A Delsarte–Yudin test of the axes through a Reed–Solomon code of length 4 and dimension 2 over GF(4) as a ground state of 1/r⁴ on ℝP¹¹

N = 16 undirected axes in ℝ¹² act as classical particles. Two at an angle θ have the distance r = sin θ. The energy E sums 1/r⁴ over all 120 pairs, and E₀ is its minimum. The candidate is the axes through the values of all polynomials of degree below 2 over GF(4) at 4 fixed points, with each symbol replaced by a vertex of a regular tetrahedron centred at 0 and the whole vector normalized.

Bounds are rounded outwards (lower ones down, upper ones up). Unlike other decimals, differences from a bound (also as percentages) use its printed value.

Words that differ in w places have the inner product 1 − (1/3)w. Any 2 symbols determine a word, so inclusion–exclusion counts its partners as 12 at w = 3, 3 at w = 4. For axes these inner products are squared.

With t = cos²θ, a pair has f(t) = 1/(1 − t)². The zonal polynomials of ℝP¹¹ are P₁ = (12t − 1)/11, P₂ = (224t² − 84t + 3)/143, P₃ = (384t³ − 288t² + 48t − 1)/143, … Decimals are calculated from unrounded values, and then rounded.
t | partners n | f | P₁ | P₂ | P₃
0 | 12 | 1 | −1/11 | 3/143 | −1/143
1/9 | 3 | 81/64 | 1/33 | −289/11583 | 317/34749
So E/N = ½ Σ n f = 1011/128. The candidate's structure factors S_k = 1 + Σ n P_k are S₁ = 0, S₂ = 4544/3861, S₃ = 10928/11583, so it's a 1-design. Any configuration's S_k are sums of squares, and for h = Σ c_k P_k,
2E/N = 16c₀ − h(1) + Σ n (f − h) + Σ_(k≥1) c_k S_k.
A bound needs h ≤ f and c₁, c₂, … ≥ 0.

Interpolating f at its own 0, 1/9, 1/9 gives Newton coefficients 1, 153/64, 1053/256, and h = 17699/14336 + (26103/8192) P₁ + (150579/57344) P₂. It proves E₀/N ≥ 6.353, and misses the candidate by (c₂S₂)/2 ≈ 1.55.

With S₁ = 0 the 15 partners have the mean t = 1/45, so Jensen's inequality suggests a tangent there. At t = 1/45, f = 2025/1936 and f′ = 91125/42592, so the tangent is h = 18225/15488 + (30375/15488) P₁. The slack f − h = (2025/42592)(t − 1/45)²(67 − 45t)/(1 − t)² is nonnegative on [0, 1). Hence E₀/N ≥ (16c₀ − h(1))/2 = (16 × 18225/15488 − 6075/1936)/2, and
7.8447 ≤ E₀/N ≤ 7.8985.

These bounds differ by 0.0538, which is 3.3% of the 1.63 saved over random positions. Of the slack, 17.6% comes from t = 0 and 82.4% from t = 1/9. The candidate is not a ground state: numerical descent reaches a verified E/N ≤ 7.8521, which is below the candidate's E/N by 0.0463, or 86% of the gap. So 7.8447 ≤ E₀/N ≤ 7.8521.